Certifying the spin gap of 1,4-naphthoquinone in the Pariser–Parr–Pople model

The molecule is C₁₀H₆O₂, with the SMILES O=C1C=CC(=O)c2ccccc21. Its 12 heavy atoms, numbered in that order, have one π orbital each, and the 13 bonds are 1–2–3–4–5–6, 7–8–9–10–11–12, 2–12, 5–7 and 7–12. The Hamiltonian is H = −t Σ hᵢⱼ + Σ εᵢnᵢ + U Σ nᵢ↑nᵢ↓ + Σ Vᵢⱼ(nᵢ − 1)(nⱼ − 1), where hᵢⱼ = Σσ (c†ᵢσ cⱼσ + h.c.) hops along a bond. Here t = 2.4 eV and U = 8 eV. The site energy εᵢ is −4 eV on oxygens 1 and 6, and 0 elsewhere. The geometry is idealized as flat, with bonds of 1.4 Å, regular rings and radial bonds from the rings. The last sum has each pair of atoms once. At r Å apart, Vᵢⱼ is the screened form U/(2√(1 + 0.6117r²)) rounded to 0.01 eV, which at the shortest distances gives 2.70 eV at 1.40 Å, 1.87 eV at 2.42 Å and 1.66 eV at 2.80 Å.

For 12 π electrons in this finite lattice model, E(S) is the lowest energy with total spin S. Which spin lies lowest, and by how much?

Bounds are rounded outwards (lower ones down, upper ones up). Gaps and percentages come from the rounded numbers.

The Hückel levels are −6.24706, −5.48175, −4.59178, −3.17428, −2.60261, −2.40000, −0.74459, 1.78636, 2.40000, 3.42676, 3.98258 and 5.64637 eV, so 12 free electrons close a shell below a gap of 1.65541 eV. Atom by atom, the frontier orbitals are (0, 0, 0.41, 0.41, 0, 0, −0.41, 0, 0.41, 0.41, 0, −0.41) at −2.40000 eV and (0.31, −0.42, −0.32, 0.32, 0.42, −0.31, 0.12, −0.26, −0.20, 0.20, 0.26, −0.12) at −0.74459 eV. The table has the first four of the seven possible spins.

S | multiplets | free electrons | E(S) ≤ (Lanczos vector)
0 | 226,512 | −48.99 | −33.567
1 | 382,239 | −47.34 | −32.118
2 | 196,625 | −42.95 | −29.336
3 | 44,044 | −37.38 | −25.876

The trial states suggest Δ = E(1) − E(0) ≈ 1.449 eV, but a positive lower bound on Δ needs a lower bound on E(1) above −33.567 eV. We minimize ⟨H⟩ over moments for which ⟨A†B⟩ is a positive semidefinite matrix, and verify the dual solution in interval arithmetic. The sector enters as ⟨A†Z⟩ = 0 for Z = Σnᵢ − 12 and the total Sᶻ − S and S⁺, which annihilate a multiplet's top state. Moments are averaged over the symmetry (1↔6, 2↔5, 3↔4, 7↔12, 8↔11, 9↔10). Rung 0 draws A and B from 1, cᵢσ, nᵢ, nᵢ↑nᵢ↓, cᵢ↑cᵢ↓ and the spins Sᵢ, and each later rung adds a family, all together with adjoints, spin-rotated images and i ↔ j.

rung | added | moments | seconds | E(0) ≥ | E(1) ≥ | Δ ≥ | Δ ≤
0 | – | 258 and 468 | 0.5 | −45.920 | −44.195 | −10.628 | 13.802
1 | nᵢ↓cᵢ↑ on the 12 atoms | 360 and 672 | 1 | −36.212 | −35.196 | −1.629 | 4.094
2 | c†ᵢσ cⱼσ′ and cᵢσ cⱼσ′ on the 13 bonds | 851 and 1974 | 12 | −35.123 | −33.869 | −0.302 | 3.005
3 | Sᶻᵢcⱼ↑ + S⁻ᵢcⱼ↓ on the 13 bonds | 1236 and 2744 | 21 | −34.427 | −33.203 | 0.364 | 2.309
4 | nᵢcⱼ↑ on the 13 bonds | 1870 and 4030 | 64 | −34.245 | −33.016 | 0.551 | 2.127

Rung 3 is the first to prove Δ > 0, and the last bracket is 109% as wide as the expected gap. For the other spins, rung 1 without the condition on S⁺ gives E(S) ≥ −32.377 eV for all S ≥ 2. So the ground state is a singlet, and these bounds put every other spin at least 0.551 eV higher. The differences of each rung's two lower bounds, 1.016, 1.254, 1.224 and 1.229 eV from rung 1 on, are only estimates. At rung 2, a rotation-invariant mixture with only ⟨S²⟩ ≥ 2 has 851 moments and gives E(1) ≥ −35.079 eV, a loss of 1.210 eV. Keeping Sᶻ = 1 but dropping the condition on S⁺ gives −33.874 eV, a loss of 0.005 eV.

Some uncertified moments at rung 4, beside the symmetry-averaged trial states', are:

moment | S = 0, optimum | S = 0, trial | S = 1, optimum | S = 1, trial
⟨Sᶻ₁⟩ | 0.000 | 0.000 | 0.248 | 0.296
⟨Sᶻ₂⟩ | 0.000 | 0.000 | 0.026 | 0.019
⟨Sᶻ₃⟩ | 0.000 | 0.000 | 0.109 | 0.148
⟨Sᶻ₇⟩ | 0.000 | 0.000 | 0.043 | 0.018
⟨Sᶻ₈⟩ | 0.000 | 0.000 | 0.035 | 0.006
⟨Sᶻ₉⟩ | 0.000 | 0.000 | 0.040 | 0.014
⟨h₁₂⟩ | 1.393 | 1.463 | 1.107 | 1.059
⟨h₂₃⟩ | 0.854 | 0.772 | 1.046 | 1.103
⟨h₂,₁₂⟩ | 0.785 | 0.728 | 0.876 | 0.841
⟨h₃₄⟩ | 1.449 | 1.514 | 1.106 | 0.965
⟨h₇₈⟩ | 1.153 | 1.179 | 1.083 | 1.099
⟨h₇,₁₂⟩ | 1.059 | 1.090 | 0.972 | 1.045
⟨h₈₉⟩ | 1.229 | 1.237 | 1.229 | 1.302
⟨h₉,₁₀⟩ | 1.210 | 1.231 | 1.132 | 1.148
electrons per orbital at −3.17428 | 1.834 | 1.840 | 1.373 | 1.233
electrons per orbital at −2.60261 | 1.795 | 1.836 | 1.739 | 1.839
electrons per orbital at −2.40000 | 1.857 | 1.905 | 1.799 | 1.874
electrons per orbital at −0.74459 | 0.410 | 0.297 | 1.000 | 1.067